Ground-space overlaps and the gap of an AKLT chain with biaxial anisotropy

On an infinite chain with the Cartesian spin-1 states |x⟩, |y⟩, |z⟩, Ω has amplitudes ⋯A(s₁)A(s₂)⋯, where
A(x) = [[0,1], [1,0]]
A(y) = [[0,4], [−4,0]]
A(z) = [[5,0], [0,−5]]
In H = Σhᵢ, each h projects 2 adjacent sites on the kernel of their density matrix in Ω. Bound the bulk gap Δ.

All bounds are rounded outwards (lower ones down, upper ones up). Percentages come from the printed bounds.

The entries of A(s₁)A(s₂) give the 2-site states that occur in Ω:
(1,1): |xx⟩ − 4|xy⟩ + 4|yx⟩ − 16|yy⟩ + 25|zz⟩
(1,2): −5|xz⟩ − 20|yz⟩ + 5|zx⟩ + 20|zy⟩
(2,1): 5|xz⟩ − 20|yz⟩ − 5|zx⟩ + 20|zy⟩
(2,2): |xx⟩ + 4|xy⟩ − 4|yx⟩ − 16|yy⟩ + 25|zz⟩
They span 4 of 9 dimensions. Products of length 2 span all 2×2 matrices and 3 sites have exactly 4 zero-energy states. So on any longer stretch those differ only by their end indices, and Ω is the infinite chain's only one.

Lower bounds. Let εₘ be the least nonzero level of m consecutive terms with open ends. Terms more than 1 apart commute, so their products are ≥ 0, and ‖h‖ ≤ 1. Squaring the block and adding its translates, as Knabe did, then gives Δ ≥ (mεₘ − 1)/(m − 1), which no length below makes positive. A semidefinite program also finds a γ for which H² − γH splits into positive m-term pieces and positive distant products, so Δ ≥ γ.
m | largest matrix | εₘ ≥ | unknowns in the program | γ | seconds
2 | 7 | 1/2 | 6 | none | 0.01
3 | 21 | 0.2935 | 78 | 0.000938 | 0.06
4 | 61 | 0.1918 | 780 | 0.001135 | 0.5
5 | 183 | 0.1349 | 7260 | 0.0011791 | 75
6 | 547 | 0.1000 | – | not run | 1

The transfer map E(X) = ΣA(s)XA(s)ᵀ is [[25,17], [17,25]] on X₁₁,X₂₂ and [[−25,−15], [−15,−25]] on X₁₂,X₂₁. From (x + 40)(x + 10)(x − 8)(x − 42) = 0 its top eigenvalue is λ = 42, with left eigenvector L = diag(1, 1) and right R = diag(1, 1). The next in modulus is −40, so the correlation length is 20.5.

Inner products of n-site ground states are entries of Eⁿ, here block by block:
E²: [[914,850], [850,914]]; [[850,750], [750,850]]
E³: [[37300,36788], [36788,37300]]; [[−32500,−31500], [−31500,−32500]]
They fix δ = ‖G_XY G_YZ − G_XYZ‖, where G projects on the zero-energy states of adjacent stretches X, Y, Z. Following Fannes, Nachtergaele and Werner, cover the chain by blocks XY of m terms, s = |X| = |Z| sites apart. Each is at least εₘ(1 − G), and those projectors add up to an operator with gap at least 1 − 2δ. Averaging over the s placements gives Δ ≥ (s/m)εₘ(1 − 2δ):
2+1+2 sites: δ ≤ 0.666, no bound
2+2+2 sites: δ ≤ 0.498, Δ ≥ (2/3)·0.2935·0.004 ≥ 0.000782
3+2+3 sites: δ ≤ 0.597, no bound
3+3+3 sites: δ ≤ 0.495, Δ ≥ (3/5)·0.1349·0.01 ≥ 0.000809
4+3+4 sites: δ ≤ 0.565, no bound
Nachtergaele's martingale method instead sorts an excitation by the leftmost site Z at which it leaves the ground space. If YZ has n sites and m terms, X is infinite and δ√n < 1, then Δ ≥ εₘ(1 − δ√n)²/m:
∞+2+1 sites: δ ≤ 0.549, δ√3 ≤ 0.951, Δ ≥ 1/2·0.049²/2 ≥ 0.000600
∞+3+1 sites: δ ≤ 0.464, δ√4 ≤ 0.928, Δ ≥ 0.2935·0.072²/3 ≥ 0.000507
∞+4+1 sites: δ ≤ 0.404, δ√5 ≤ 0.904, Δ ≥ 0.1918·0.096²/4 ≥ 0.000441
∞+5+1 sites: δ ≤ 0.359, δ√6 ≤ 0.88, Δ ≥ 0.1349·0.12²/5 ≥ 0.000388
∞+6+1 sites: δ ≤ 0.324, δ√7 ≤ 0.858, Δ ≥ 0.1000·0.142²/6 ≥ 0.000336

One site has density matrix [[1,0,0], [0,16,0], [0,0,25]]/42. A single mode Σₓe^(ikx)(Oₓ − ⟨O⟩)Ω is orthogonal to Ω, so Δ is at most its energy f/S, where f and S are the Fourier sums over all x of ⟨O₀†HOₓ⟩ and of the connected Cₓ = ⟨O₀†Oₓ⟩. Cₓ and S come from unrounded values. Leaving out each O that repeats a bound:
O | ⟨O⟩ | C₀, C₁, C₂ | f | k | S | Δ ≤
|x⟩⟨x| | 1/42 | 41/1764, 0, 0 | 0.024375 − 0.022110 cos k | 0 | 41/1764 | 0.0975
|x⟩⟨y| | 0 | 8/21, −4/441, −16/9261 | 75848/194481 − (19400/194481) cos k | 0 | 128/357 | 17/21
|x⟩⟨z| | 0 | 25/42, −25/1764, 0.00337 | 0.609 + 0.0992 cos k | π | 425/672 | 0.807
|y⟩⟨y| | 8/21 | 104/441, 0, 0 | 0.442 − 0.0298 cos k | 0 | 104/441 | 1.75
|y⟩⟨z| | 0 | 25/42, −100/441, 0.216 | 0.6904 + 0.01825 cos k | π | 425/42 | 0.0665
|z⟩⟨x| | 0 | 1/42, −25/1764, 0.00337 | 0.0179 − 0.0168 cos k | π | 41/672 | 0.569
|z⟩⟨y| | 0 | 8/21, −100/441, 0.216 | 0.2863 + 0.003908 cos k | π | 208/21 | 0.0286
|z⟩⟨z| | 25/42 | 425/1764, 0, 0 | 0.447 − 0.0345 cos k | 0 | 425/1764 | 1.72
Optimizing a plane wave of one tensor that replaces the A's on 1, 2, 3, 4, 5 sites (8, 24, 72, 216, 648 parameters, 2 s) gives Δ ≤ 0.0011891, 0.0011891, 0.0011891, 0.0011891, 0.0011891 at k = π.

So 0.0011791 ≤ Δ ≤ 0.0011891, a width of 0.84% of the upper bound. Overlapping blocks reach 68% of the upper bound, and the martingale method 50%.